A rank-one comparison for the transverse-field Ising model on a graph of six sites and six bonds

Each site has a spin ½ with Pauli matrices X, Y, Z, and a string is a product of these. Enclose the lowest eigenvalue E₀ of
  (a) H = −2Z₁Z₂ − Z₂Z₃ − 2Z₂Z₄ − Z₃Z₅ − Z₄Z₅ − 2Z₄Z₆ − 2X₁ − 2X₂ − 2X₃ − 2X₄ − 3X₅ − 2X₆
  (b) H = 2Z₁Z₂ + 2Z₂Z₃ + 2Z₂Z₄ + 2Z₃Z₅ + 2Z₄Z₅ + 2Z₄Z₆ − 5X₁ − 5X₂ − 5X₃ − 5X₄ − 5X₅ − 5X₆
  (c) H = Z₁Z₂ + Z₂Z₃ + Z₂Z₄ − Z₃Z₅ + Z₄Z₅ − Z₄Z₆ − 3X₁ − 3X₂ − 3X₃ − 3X₄ − 4X₅ − 3X₆

Bounds, including intermediate ones, are rounded outwards (lower ones down, upper ones up). Percentages come from the rounded numbers as printed.

(a) Write H = T + V, with T the field. Flipping all spins changes neither. In the Z basis and in binary order from all up, with the first spin kept up, V = −9, −5, −5, −1, 1, −3, 1, −3, −5, −1, −5, −1, 5, 1, 1, −3, 1, 5, 5, 9, 3, −1, 3, −1, 1, 5, 1, 5, 3, −1, −1, −5. Adding the two minima gives E₀ ≥ −13 − 9 = −22.

By Perron–Frobenius the ground state is even under that flip, and an even excitation of T's ground state φ reverses at least two X's. In the even sector, T's lowest level is −13 and its next is Δ = 2(2 + 2) = 8 higher, so there T ≥ −5 − 8|φ⟩⟨φ|. With D = V + 10.41, this gives H + 15.41 ≥ D − Δ|φ⟩⟨φ|. As D is positive, the right side is nonnegative just when ⟨φ|D⁻¹|φ⟩ ≤ 1/Δ, and φ weights all configurations equally. Counting equal values of V together, 32⟨φ|D⁻¹|φ⟩ is
  1/1.41 + 5/5.41 + 3/7.41 + 7/9.41 + 7/11.41 + 3/13.41 + 5/15.41 + 1/19.41 ≤ 3.9954 ≤ 32/8,
which proves E₀ ≥ −15.41.

For an upper bound, start from the state with X₁ = X₂ = X₃ = X₄ = X₅ = X₆ = 1. With c = cos θ and s = sin θ, U = exp(iθG/2) has U†PU = cP + i·sPG if P anticommutes with G. Apply U in turn for
  G = Y₄Z₆, c₁ = 15/17, s₁ = 8/17
  G = Y₂Z₄, c₂ = 15/17, s₂ = 8/17
  G = Y₁Z₂, c₃ = 15/17, s₃ = 8/17
  G = Z₂Y₃, c₄ = 24/25, s₄ = 7/25
Only products of the fixed strings have nonzero means in the starting state, so ⟨Z₁Z₂⟩ = s₃ = 8/17, ⟨Z₂Z₃⟩ = s₄ = 7/25, ⟨Z₂Z₄⟩ = s₂ = 8/17, ⟨Z₃Z₅⟩ = ⟨Z₄Z₅⟩ = 0, ⟨Z₄Z₆⟩ = s₁ = 8/17, ⟨X₁⟩ = c₃ = 15/17, ⟨X₂⟩ = c₂c₃c₄ = 216/289, ⟨X₃⟩ = c₄ = 24/25, ⟨X₄⟩ = c₁c₂ = 225/289, ⟨X₅⟩ = 1, ⟨X₆⟩ = c₁ = 15/17. This gives ⟨H⟩ = −2·(8/17) − 7/25 − 2·(8/17) − 2·(8/17) − 2·(15/17) − 2·(216/289) − 2·(24/25) − 2·(225/289) − 3 − 2·(15/17) ≤ −14.6048.

Hence −15.41 ≤ E₀ ≤ −14.6048, a gap of 50% of the trial energy's depth below the lowest level of the field alone (at −13). Numerically (uncertified) E₀ ≈ −14.9592, so the lower bound has 56% of the slack.

(b) Now V = 12, 8, 4, 0, 0, 4, 0, 4, 4, 0, 4, 0, −8, −4, 0, 4, 0, −4, −8, −12, −4, 0, −4, 0, 0, −4, 0, −4, −4, 0, 4, 8. Adding the two minima gives E₀ ≥ −30 − 12 = −42.

In the even sector, T's lowest level is −30 and its next is Δ = 2(5 + 5) = 20 higher, so there T ≥ −10 − 20|φ⟩⟨φ|. With D = V + 21.32, this gives H + 31.32 ≥ D − Δ|φ⟩⟨φ|. Then 32⟨φ|D⁻¹|φ⟩ is
  1/9.32 + 2/13.32 + 7/17.32 + 12/21.32 + 7/25.32 + 2/29.32 + 1/33.32 ≤ 1.5992 ≤ 32/20,
which proves E₀ ≥ −31.32.

For an upper bound, take these blocks side by side (unnormalized, with Z = 1 on ↑):
  4|↑↑↑⟩ + 5|↑↑↓⟩ + 6|↑↓↑⟩ + 5|↑↓↓⟩ + 5|↓↑↑⟩ + 6|↓↑↓⟩ + 5|↓↓↑⟩ + 4|↓↓↓⟩ on sites 1, 2 and 3, with ⟨X₁⟩ = ⟨X₃⟩ = 50/51, ⟨X₂⟩ = 49/51, ⟨Z₂⟩ = ⟨Z₃⟩ = 0, ⟨Z₁Z₂⟩ = ⟨Z₂Z₃⟩ = −10/51
  4|↑↑↑⟩ + 5|↑↑↓⟩ + 5|↑↓↑⟩ + 6|↑↓↓⟩ + 6|↓↑↑⟩ + 5|↓↑↓⟩ + 5|↓↓↑⟩ + 4|↓↓↓⟩ on sites 4, 5 and 6, with ⟨X₄⟩ = 49/51, ⟨Z₄⟩ = ⟨Z₅⟩ = 0, ⟨X₅⟩ = ⟨X₆⟩ = 50/51, ⟨Z₄Z₅⟩ = ⟨Z₄Z₆⟩ = −10/51
A term's mean is the product of its parts' means in the blocks. This gives ⟨H⟩ = 2·(−10/51) + 2·(−10/51) + 2·(−10/51) + 2·(−10/51) − 5·(50/51) − 5·(49/51) − 5·(50/51) − 5·(49/51) − 5·(50/51) − 5·(50/51) = −1570/51 ≤ −30.7843.

Hence −31.32 ≤ E₀ ≤ −30.7843, a gap of 68% of the trial energy's depth below the lowest level of the field alone (at −30). Numerically E₀ ≈ −31.2611, so the upper bound has 89% of the slack.

(c) Now V = 2, 4, 2, 4, 0, −2, 4, 2, 2, 4, −2, 0, 0, −2, 0, −2, −4, −2, −4, −2, −2, −4, 2, 0, 0, 2, −4, −2, 2, 0, 2, 0. Adding the two minima gives E₀ ≥ −19 − 4 = −23.

In the even sector, T's lowest level is −19 and its next is Δ = 2(3 + 3) = 12 higher, so there T ≥ −7 − 12|φ⟩⟨φ|. With D = V + 12.51, this gives H + 19.51 ≥ D − Δ|φ⟩⟨φ|. Then 32⟨φ|D⁻¹|φ⟩ is
  4/8.51 + 8/10.51 + 8/12.51 + 8/14.51 + 4/16.51 ≤ 2.6644 ≤ 32/12,
which proves E₀ ≥ −19.51.

For an upper bound, take these blocks side by side:
  4|↑↑↑⟩ + 5|↑↑↓⟩ + 6|↑↓↑⟩ + 5|↑↓↓⟩ + 5|↓↑↑⟩ + 6|↓↑↓⟩ + 5|↓↓↑⟩ + 4|↓↓↓⟩ on sites 1, 2 and 3, with ⟨X₁⟩ = ⟨X₃⟩ = 50/51, ⟨X₂⟩ = 49/51, ⟨Z₂⟩ = ⟨Z₃⟩ = 0, ⟨Z₁Z₂⟩ = ⟨Z₂Z₃⟩ = −10/51
  6|↑↑↑⟩ + 5|↑↑↓⟩ + 7|↑↓↑⟩ + 6|↑↓↓⟩ + 6|↓↑↑⟩ + 7|↓↑↓⟩ + 5|↓↓↑⟩ + 6|↓↓↓⟩ on sites 4, 5 and 6, with ⟨X₄⟩ = 71/73, ⟨Z₄⟩ = ⟨Z₅⟩ = 0, ⟨X₅⟩ = ⟨X₆⟩ = 72/73, ⟨Z₄Z₅⟩ = −12/73, ⟨Z₄Z₆⟩ = 12/73
This gives ⟨H⟩ = −10/51 − 10/51 − 12/73 − 12/73 − 3·(50/51) − 3·(49/51) − 3·(50/51) − 3·(71/73) − 4·(72/73) − 3·(72/73) ≤ −19.3075.

Hence −19.51 ≤ E₀ ≤ −19.3075, a gap of 66% of the trial energy's depth below the lowest level of the field alone (at −19). Numerically E₀ ≈ −19.4719, so the upper bound has 81% of the slack.